Grand potential of free fermions on the hexagonal diamond lattice at T = 1/4

The infinite hexagonal diamond lattice has sites A, B, C and D in each cell (r₁,r₂,r₃). The bonds are A–B, A–B(−1,0,0), A–B(0,−1,0), A–D(0,0,−1), B–C, C–D, C–D(1,0,0), C–D(0,1,0) and their translates, where a bare letter means cell 0. Spinless fermions hop with the one-particle matrix h, whose elements are −1 on every bond, at zero chemical potential. With Boltzmann's constant 1, bound W = −T ln 2 − Ω, where Ω is the grand potential per site.

Bounds are rounded outwards (lower ones down, upper ones up), and the gaps between them come from the printed numbers.

Over h's eigenvalues ε, Ω = ⟨ε⟩/2 − T⟨ln 2cosh(ε/2T)⟩. So W is the mean of g(x) = (1/4) ln cosh(2√x) over the spectrum of x = h². As a sum of T ln(1 + x/ν²) over Matsubara frequencies ν, g has derivatives of alternating sign. The largest absolute row sum of h is 4, so x ≤ 16.

Summing the squares in a row of hᵏ gives the diagonal of h²ᵏ.
h²: 4×1² = 4; h⁴: 4² + 12×1² = 28; h⁶: 4×7² + 3² + 9×2² + 15×1² = 256; h⁸: 28² + 12×12² + 6×4² + 2×3² + 18×2² + 18×1² = 2716.

For k = 0, 1, …, the moments mₖ = ⟨xᵏ⟩ begin 1, 4, 28, 256, 2716, 31504, 387136, 4951552. The means of (16 − x)xᵏ begin 12, 36, 192, 1380, 11952, 116928.

A Gauss, Radau or Lobatto rule replaces the spectrum by a few weighted nodes with the same moments up to order K, fixing none, one or both ends of x's range as nodes. The others are the roots of a polynomial that is orthogonal under the weight which vanishes at those ends. The rule integrates a Hermite interpolant of g, whose remainder has one sign, so rules with a node at 0 give lower bounds and the others upper bounds.
K = 1: Lobatto gives (3/4) g(0) + (1/4) g(16), so W ≥ 0.456.
   Gauss gives g(4), so W ≤ 0.827.
K = 2: Radau gives (3/7) g(0) + (4/7) g(7), so W ≥ 0.656.
   Radau gives (12/13) g(3) + (1/13) g(16) ≈ 0.640 + 0.141, so W ≤ 0.781.
K = 3: Lobatto gives (21/64) g(0) + (81/128) g(16/3) + (5/128) g(16) ≈ 0 + 0.621 + 0.071, so W ≥ 0.692.
   Gauss, from the roots of x² − 12x + 20, gives (3/4) g(2) + (1/4) g(10) ≈ 0.401 + 0.352, so W ≤ 0.753.
K = 4: Radau, from the roots of 5x² − 77x + 219, gives (17/73) g(0) + 0.6258 g((77 − √1549)/10) + 0.1413 g((77 + √1549)/10) ≈ 0 + 0.4987 + 0.2165, so W ≥ 0.715.
   Radau, from the roots of 7x² − 67x + 89, gives 0.6495 g((67 − √1997)/14) + 0.3295 g((67 + √1997)/14) + (17/809) g(16) ≈ 0.2985 + 0.4082 + 0.0384, so W ≤ 0.746.
K = 5: Lobatto, from the roots of 89x² − 1148x + 2711, gives 0.1912 g(0) + 0.5988 g(3.113) + 0.1970 g(9.786) + 0.01301 g(16) ≈ 0 + 0.4246 + 0.2740 + 0.0238, so W ≥ 0.722.
   Gauss, from the roots of 17x³ − 336x² + 1635x − 1484, gives 0.5192 g(1.174) + 0.3957 g(5.823) + 0.08506 g(12.77) ≈ 0.1930 + 0.4089 + 0.1372, so W ≤ 0.740.
K = 6: Radau, from the roots of 371x³ − 8723x² + 57092x − 93281, gives 0.1520 g(0) + 0.53929 g(2.4648) + 0.25206 g(7.5677) + 0.05662 g(13.48) ≈ 0 + 0.3301 + 0.3030 + 0.0941, so W ≥ 0.7272.
   Radau, from the roots of 691x³ − 11711x² + 47828x − 35573, gives 0.44251 g(0.95413) + 0.42443 g(4.8355) + 0.12465 g(11.158) + 0.008411 g(16) ≈ 0.14164 + 0.39312 + 0.18659 + 0.01536, so W ≤ 0.7368.

Gaps are relative to the last row's midpoint, W ≈ 0.733, and some odd K are skipped.
K | W ≥ | W ≤ | gap/W
6 | 0.7272 | 0.7368 | 1.3%
7 | 0.7293 | 0.7350 | 0.78%
8 | 0.7308 | 0.7342 | 0.46%
10 | 0.7320 | 0.7333 | 0.18%
12 | 0.73245 | 0.73293 | 0.065%
14 | 0.73261 | 0.73280 | 0.026%
These rules and 14 exact moments took 0.4 s. The high-temperature series begins 2 − 28/3 + 4096/45 − 52768/45 ≈ −1089, with growing terms. Over a range of T, K = 8 gives:
T | W ≥ | W ≤
1 | 0.405174 | 0.405176
1/2 | 0.59255 | 0.59276
1/4 | 0.7308 | 0.7342
1/8 | 0.8075 | 0.8176
1/16 | 0.846 | 0.861

Now reverse the hopping's sign on the A–B(−1,0,0) bonds.
h²: 4×1² = 4; h⁴: 4² + 12×1² = 28; h⁶: 4×7² + 5×2² + 16×1² = 232.
The moments become 1, 4, 28, 232, 2076, 19424, …, first differing at m₃. With the same K for both models, it takes K = 5 to prove that this raises Ω, by W ≤ 0.7216 against the old bound to more digits, W ≥ 0.7223.